Eight particles with springs and a Gaussian core: the lowest level of each permutation symmetry

Eight particles of equal mass move in the three-dimensional continuum at zero total momentum, with H = Σpᵢ²/2m + Σv(rᵢⱼ) over 28 pairs and v(r) = r² + 8 exp(−(r/0.5)²). Units are ħ = m = 1. Functions of their positions are sorted by Young diagrams, from the symmetric [8] to the antisymmetric [1,1,1,1,1,1,1,1]. Bound the bottom E of the spectrum for each diagram with at most four rows. Which orderings follow?

Bounds are rounded outwards (lower ones down, upper ones up). Gaps come from the printed numbers.

Pairs. At zero total momentum H is the sum over pairs of ap² + v with a = 2/8 (Hall–Post), so an even pair is above that operator's lowest even level, and an odd pair above its lowest odd one. These are at least 2.324 and 2.845. On average, even pairs outnumber odd ones by the diagram's content, Σ(column − row).
Stars. H is also half the sum, over each choice of a central particle, of the others moving independently around it in ap² + v with a = 1/7 (Lévy-Leblond). They must fill its levels as if each column of the diagram were one kind of fermion. Let Fₙ be the sum of the lowest n states; labels such as 1p count the levels within a partial wave. A column of length n then contributes [(8 − n)Fₙ + nFₙ₋₁]/2. The lowest states are at or above 2.041 (1s) and 2.351 (1p ×3).
diagram | content | even, odd pairs | pairs: E ≥
[8] | 28 | 28, 0 | 65.07
[7,1] | 20 | 24, 4 | 67.15
[6,2] | 14 | 21, 7 | 68.71
[6,1,1] | 12 | 20, 8 | 69.24
[5,3] | 10 | 19, 9 | 69.76
[5,2,1] | 7 | 17.5, 10.5 | 70.54
[5,1,1,1] | 4 | 16, 12 | 71.32
[4,4] | 8 | 18, 10 | 70.28
[4,3,1] | 4 | 16, 12 | 71.32
[4,2,2] | 2 | 15, 13 | 71.84
[4,2,1,1] | 0 | 14, 14 | 72.36
[3,3,2] | 0 | 14, 14 | 72.36
[3,3,1,1] | −2 | 13, 15 | 72.88
[3,2,2,1] | −4 | 12, 16 | 73.40
[2,2,2,2] | −8 | 10, 18 | 74.45
Stars beat pairs for none of these; for [2,2,2,2] they give 4 F₄ + 4 F₃ ≥ 63.34.

Upper bounds come from one determinant for each column, a product that has exactly that symmetry because the columns fill nested sets of oscillator orbitals, the lowest being exp(−r²/2s), filled in the order x, y, z, xx, xy, xz, yy, …. With Q quanta, their internal kinetic energy is (Q + 10.5)/2s, and their potential energy is a sum of Talmi integrals Iₖ, the means of v in the densities r²ᵏ exp(−r²/2s). As v is convex in r², any tangent α + λr² lies below it, and that solvable problem bounds E from the same side (envelope theory). The gap to the best lower bound is relative to the trial state's kinetic energy.
diagram | Q | ⟨V⟩ | s | E ≤ | envelope: E ≥ | gap
[8] | 0 | 28I₀ | 0.453 | 72.17 | 47.75 | 61%
[7,1] | 1 | 24I₀ + 4I₁ | 0.425 | 74.23 | 50.71 | 52%
[6,2] | 2 | (83/4)I₀ + (13/2)I₁ + (3/4)I₂ | 0.403 | 76.39 | 53.82 | 50%
[6,1,1] | 2 | 20I₀ + 8I₁ | 0.401 | 75.99 | 53.82 | 43%
[5,3] | 3 | (73/4)I₀ + (15/2)I₁ + (9/4)I₂ | 0.384 | 78.75 | 57.08 | 51%
[5,2,1] | 3 | 17I₀ + 10I₁ + I₂ | 0.382 | 78.05 | 57.08 | 43%
[5,1,1,1] | 3 | 16I₀ + 12I₁ | 0.38 | 77.50 | 57.08 | 35%
[4,4] | 4 | (33/2)I₀ + 7I₁ + (9/2)I₂ | 0.368 | 81.36 | 60.47 | 56%
[4,3,1] | 4 | (59/4)I₀ + (21/2)I₁ + (11/4)I₂ | 0.366 | 80.36 | 60.47 | 46%
[4,2,2] | 4 | 14I₀ + 12I₁ + 2I₂ | 0.364 | 79.93 | 60.47 | 41%
[4,2,1,1] | 4 | (53/4)I₀ + (27/2)I₁ + (5/4)I₂ | 0.363 | 79.50 | 60.47 | 36%
[3,3,2] | 5 | 12I₀ + 12I₁ + 4I₂ | 0.35 | 82.22 | 63.96 | 45%
[3,3,1,1] | 5 | (45/4)I₀ + (27/2)I₁ + (13/4)I₂ | 0.349 | 81.78 | 63.96 | 40%
[3,2,2,1] | 5 | (21/2)I₀ + 15I₁ + (5/2)I₂ | 0.348 | 81.34 | 63.96 | 36%
[2,2,2,2] | 6 | (31/4)I₀ + (33/2)I₁ + (15/4)I₂ | 0.335 | 83.03 | 67.55 | 35%

What follows. The bounds order 6 of the 105 pairs of diagrams: [8] is below [4,2,1,1], [3,3,2], [3,3,1,1], [3,2,2,1] and [2,2,2,2]; [7,1] is below [2,2,2,2].